Bounds from the relative motion of a pair: 2 spin-polarized electrons in a 2D trap at coupling 3

In the 2D continuum and in oscillator units, 2 spin-polarized electrons have H = Σ (pᵢ² + rᵢ²)/2 + Σ 3/rᵢⱼ, with one pair. Bound the lowest energy E.

Final and intermediate bounds are rounded outwards (lower ones down, upper ones up), with their coefficients rounded in the safe direction. Gaps come from the printed bounds.

1. Hall and Post's identity. Σ pᵢ² = ((Σ pᵢ)² + Σ (pᵢ − pⱼ)²)/2, and the same holds for positions. So H is the centre of mass, at 1, plus h = −∇² + r²/4 + 3/r. The pair is odd in r.

2. The pair. If φu > 0 and Q = r(h − ε)(φu)/φ ≥ 0, then h ≥ ε at that angular momentum, by Barta's inequality. The polynomial u is the series solution of Q = 0, cut off and rounded down.
Odd pairs are lowest at ℓ = 1.
ε = 3.58, φ = r·exp(−0.225r²): Q = −ru″ − (3 − 0.9r²)u′ + (3 − 1.78r + 0.0475r³)u.
Then u = 1 + r gives Q ≥ 1.22r − 0.88r² + 0.0475r³ + 0.0475r⁴ ≥ r(r − 2.18)²(0.2546 + 0.0475r), term by term.
Hence E ≥ 1 + 3.58 = 4.58.

3. A trial state. Fill the unit oscillator's orbitals, labelled by right and left circular quanta: (0,0) (1,0) for all spins parallel. The pair distribution follows from the form factors ⟨a|e^(ik·r)|b⟩, quoted without e^(−x/2), where x = k²/2. Each mode contributes the Laguerre polynomial Lₙ(y) on the diagonal, and the squared modulus (m!/n!)y^(n−m)[Lₘ^(n−m)(y)]² between m < n quanta, with y = x/2. The squared form factors between different orbitals are x/2 for (0,0)(1,0).
The diagonal form factors sum to 2 − x/2, whose square is 4 − 2x + x²/4.
Exchange removes the sum of all squared moduli, 2 + x²/4.
Halving the rest, Σ⟨e^(ik·rᵢⱼ)⟩ = (1 − x)e^(−x). By Fourier transformation, xʲe^(−x) adds to ⟨rˢ⟩ the Gaussian's value times (−s/2)(1 − s/2)…(j − 1 − s/2).
In Σ⟨1/rᵢⱼ⟩ the powers of x count as 1, 1/2 times √(π/2), which gives (1 − 1/2)·√(π/2) ≤ 0.62666.
No particle can lose a quantum, so the centre of mass is in its ground state, and the relative motion has the oscillator energy 1 + 1 = 2, half of it kinetic.

4. The upper bound. Stretching only the relative coordinates by t gives ⟨H⟩ ≤ 1 + 1/t² + t² + 1.8800/t. At t = 1.2, E ≤ 4.702.

Result: 4.58 ≤ E ≤ 4.702. The gap is 7.2% of the trial energy's rise above the free level, 4.702 − 3 = 1.702. The pair's numerical solution, which guided each ε, would raise 4.58 to 4.647 (uncertified).

Second case. 2 spin-polarized electrons have H = Σ (pᵢ² + rᵢ²)/2 + Σ 5/rᵢⱼ, with one pair.

1. Hall and Post's identity. Σ pᵢ² = ((Σ pᵢ)² + Σ (pᵢ − pⱼ)²)/2, and the same holds for positions. So H is the centre of mass, at 1, plus h = −∇² + r²/4 + 5/r. The pair is odd in r.

2. The pair.
Odd pairs are lowest at ℓ = 1.
ε = 4.40, φ = r·exp(−0.2r²): Q = −ru″ − (3 − 0.8r²)u′ + (5 − 2.8r + 0.09r³)u.
Then u = 1 + 1.6r gives Q ≥ 0.2 + 5.2r − 3.2r² + 0.09r³ + 0.144r⁴ ≥ r(r − 2.522)²(0.81633 + 0.144r), term by term.
ε = 4.544, φ = r·exp(−0.24r²): Q = −ru″ − (3 − 0.96r²)u′ + (5 − 2.624r + 0.0196r³)u.
Then u = 1 + 1.666r + 0.7132r² gives Q ≥ 0.002 + 0.0004r + 0.79377r² − 0.48250r³ + 0.032653r⁴ + 0.013978r⁵ ≥ r²(r − 2.702)²(0.10819 + 0.013978r), term by term.
The first polynomial gives E ≥ 1 + 4.40 = 5.4, and the last E ≥ 1 + 4.544 = 5.544.

3. A trial state. As in the last case.

4. The upper bound. Stretching only the relative coordinates by t gives ⟨H⟩ ≤ 1 + 1/t² + t² + 3.1333/t. At t = 1.32, E ≤ 5.691.

Result: 5.544 ≤ E ≤ 5.691. Relative to the trial energy's rise above the free level, 5.691 − 3 = 2.691, the gaps are 10.8% (first polynomial) and 5.5% (last polynomial). The pair's numerical solution would raise 5.544 to 5.566 (uncertified).

Third case. 2 spin-polarized electrons have H = Σ (pᵢ² + rᵢ²)/2 + Σ 7/rᵢⱼ, with one pair.

1. Hall and Post's identity. Σ pᵢ² = ((Σ pᵢ)² + Σ (pᵢ − pⱼ)²)/2, and the same holds for positions. So H is the centre of mass, at 1, plus h = −∇² + r²/4 + 7/r. The pair is odd in r.

2. The pair.
Odd pairs are lowest at ℓ = 1.
ε = 5.11, φ = r·exp(−0.16r²): Q = −ru″ − (3 − 0.64r²)u′ + (7 − 3.83r + 0.1476r³)u.
Then u = 1 + 2.3r gives Q ≥ 0.1 + 12.2r − 7.34r² + 0.147r³ + 0.339r⁴ ≥ r(r − 2.55)²(1.875 + 0.339r), term by term.
ε = 5.32, φ = r·exp(−0.22r²): Q = −ru″ − (3 − 0.88r²)u′ + (7 − 3.56r + 0.0564r³)u.
Then u = 1 + 2.33r + 1.59r² gives Q ≥ 0.01 + 0.03r + 4.885r² − 2.806r³ + 0.1314r⁴ + 0.08967r⁵ ≥ r²(r − 2.78)²(0.6299 + 0.08967r), term by term.
ε = 5.389, φ = r·exp(−0.245r²): Q = −ru″ − (3 − 0.98r²)u′ + (7 − 3.429r + 0.0099r³)u.
Then u = 1 + 2.333r + 1.612r² + 0.3713r³ gives Q ≥ 0.001 + 0.006r + 0.000983r² + 0.24097r³ − 0.15847r⁴ + 0.015958r⁵ + 0.0036758r⁶ ≥ r³(r − 2.611)²(0.035153 + 0.0036758r), term by term.
The first polynomial gives E ≥ 1 + 5.11 = 6.11, and the last E ≥ 1 + 5.389 = 6.389.

3. A trial state. As in the last case.

4. The upper bound. Stretching only the relative coordinates by t gives ⟨H⟩ ≤ 1 + 1/t² + t² + 4.3867/t. At t = 1.43, E ≤ 6.602.

Result: 6.389 ≤ E ≤ 6.602. Relative to the trial energy's rise above the free level, 6.602 − 3 = 3.602, the gaps are 13.7% (first polynomial) and 5.9% (last polynomial). The pair's numerical solution would raise 6.389 to 6.397 (uncertified).